Two qubits with Heisenberg exchange, and one mode with bond coupling

With Pauli matrices X, Y, Z and an untruncated oscillator a, in units of a's quantum,
H = Z₁ + 2Z₂ + 0.25(X₁X₂ + Y₁Y₂ + Z₁Z₂) + a†a + 0.5(X₁X₂ + Y₁Y₂ + Z₁Z₂)(a + a†).
Bound the ground energy E from below, by sums of squares and by constraints on the ground state's moments.

Bounds are rounded outwards (lower ones down, upper ones up). Gaps and percentages come from the printed numbers, unless stated otherwise.

H is real and commutes with Z₁Z₂. A Ritz state with up to 16 quanta gives E ≤ −3.1537058, which is S ≈ 0.404 below the uncoupled level at −2.750. Dropping the square A†A with A = 0.5(X₁X₂ + Y₁Y₂ + Z₁Z₂) + a leaves −0.75 + Z₁ + 2Z₂ + 0.75(X₁X₂ + Y₁Y₂ + Z₁Z₂), so E ≥ −3.3028, a gap of 0.37 S.

Any other squares A†A may be dropped too, if what remains acts on the qubits alone. Letting A combine a, a† and qubit operators of the same symmetry gives −3.1622, closing 94% of that gap. Further terms in A, the best pair first, with the runners-up in brackets:
X₁X₂a and X₁X₂a†: −3.1554, 99% closed (in their place, the pair with Y₁Y₂a would reach about −3.1554 and that with Z₁a −3.1593).
Z₁a and Z₁a†: −3.15382, 99.9% closed (in their place, the pair with iY₁X₂a would reach about −3.15382 and that with Y₁Y₂a −3.15385).

Pruned and rounded, such a certificate is H = R + Σ Qᵢⱼvᵢ†vⱼ, with Q positive semidefinite and given by its lower triangle:
v = (Z₁, Z₂, X₁X₂, iX₁Y₂, iY₁X₂, Y₁Y₂, Z₁Z₂, a, a†),
Q = [0.19; −0.164, 0.189; 0.059, −0.059, 0.465; −0.188, 0.187, −0.313, 0.41; 0.188, −0.187, −0.062, −0.022, 0.41; 0.059, −0.059, 0.077, 0.062, 0.313, 0.465; 0, 0, 0.25, −0.062, 0.062, 0.25, 0.252; −0.056, 0.056, 0.472, −0.062, 0.062, 0.472, 0.491, 0.981; 0.056, −0.056, 0.028, −0.062, 0.062, 0.028, 0.009, 0, 0.019].
Expanding reproduces H's terms with oscillators, here up to adjoints:
X₁X₂a: 0.472 + 0.028 = 0.5
Y₁Y₂a: 0.472 + 0.028 = 0.5
Z₁Z₂a: 0.491 + 0.009 = 0.5
a†a: 0.981 + 0.019 = 1
Z₁a: −0.056 + 0.056 = 0
Z₂a: 0.056 − 0.056 = 0
iX₁Y₂a: 0.062 − 0.062 = 0
iY₁X₂a: −0.062 + 0.062 = 0
What remains is R = −2.4 + 0.752Z₁ + 0.748Z₂ + 0.776Z₁Z₂, whose lowest eigenvalue gives E ≥ −3.18. This short version closes 82% of the first gap.

Allowing every A that is linear in the oscillator is the same as minimizing ⟨H⟩ over moments of degree 2 with all ⟨A†A⟩ ≥ 0, and gives −3.153725. An eigenstate also has ⟨[H, O]⟩ = 0, which that optimum violates. Of the most violated cases, these four gain most, with shares from unrounded bounds:
[H, Z₂a] = −0.5Z₁ − 0.5i(X₁Y₂ − Y₁X₂) − Z₂a − 0.5i(X₁Y₂a − Y₁X₂a) − i(X₁Y₂a² + X₁Y₂a†a − Y₁X₂a² − Y₁X₂a†a) has the mean 0.0034. Imposed alone, it closes 7.4% of what is left.
[H, Z₁a] = −0.5Z₂ + 0.5i(X₁Y₂ − Y₁X₂) − Z₁a + 0.5i(X₁Y₂a − Y₁X₂a) + i(X₁Y₂a² + X₁Y₂a†a − Y₁X₂a² − Y₁X₂a†a) has the mean −0.0034. Imposed alone, it closes 7.4% of what is left.
[H, Y₁Y₂a²] = −a + X₁X₂a + Z₁Z₂a − 2iX₁Y₂a² − 4iY₁X₂a² − 2Y₁Y₂a² has the mean −0.0035. Imposed alone, it closes 3.5% of what is left.
[H, X₁X₂a²] = −a + Y₁Y₂a + Z₁Z₂a − 2X₁X₂a² + 4iX₁Y₂a² + 2iY₁X₂a² has the mean −0.0035. Imposed alone, it closes 3.5% of what is left.
A ground state has ⟨O†[H, O]⟩ ≥ 0 as well, since O cannot lower its energy. One case limits the fourth moment:
O = a²: ⟨X₁X₂a†²a + Y₁Y₂a†²a + Z₁Z₂a†²a + 2a†²a²⟩ ≤ 0.

In the table O runs over the products whose commutator fits the degree, and ⟨Oᵢ†[H, Oⱼ]⟩ is a positive matrix. A row keeps the bound from a subset of its constraints if that came out higher.
constraints | moments | lower bound | gap/S | time
degree 2: squares | 27 | −3.153725 | 4.8e-5 | 10 ms
and [H, O] | 27 | −3.1537122 | 1.6e-5 | 10 ms
and O†[H, O] | 27 | −3.1537122 | 1.6e-5 | 40 ms
degree 4: squares alone | 65 | −3.153725 | 4.8e-5 | 40 ms
and O†[H, O] for O = a² | 65 | −3.1537089 | 7.7e-6 | 30 ms
and [H, O] | 65 | −3.1537074 | 4.0e-6 | 40 ms
and O†[H, O] | 65 | −3.1537074* | 4.0e-6 | 0.1 s
*Proved, but the solver was too inaccurate to tell whether these constraints give more.
Squares of degree 4 alone gain nothing, as their quartic terms cannot cancel. The solver's residuals are bounded with the ground state's ‖aᵏψ‖ ≤ 1.5ᵏ, which follows from taking those powers for O. Maximizing ⟨H⟩ under the last row's constraints gives E ≤ −2.99 with no trial state.

With ⟨H⟩ held below the Ritz bound, the sixth row encloses these moments of the equal mixture of ground states:
moment | first row's optimum (uncertified) | proved
⟨Z₁⟩ | 0.303 | [0.3034, 0.3035]
⟨Z₂⟩ | −0.303 | [−0.3035, −0.3034]
⟨X₁X₂⟩ | −0.948 | [−0.9484, −0.9483]
⟨Y₁Y₂⟩ | −0.948 | [−0.9484, −0.9483]
⟨Z₁Z₂⟩ | −1.000 | [−1.0000, −0.9999]
⟨X₁X₂a⟩ | −1.389 | [−1.3891, −1.3890]
⟨Y₁Y₂a⟩ | −1.389 | [−1.3891, −1.3890]
⟨Z₁Z₂a⟩ | −1.448 | [−1.4484, −1.4483]
⟨a²⟩ | 2.113 | [2.1132, 2.1133]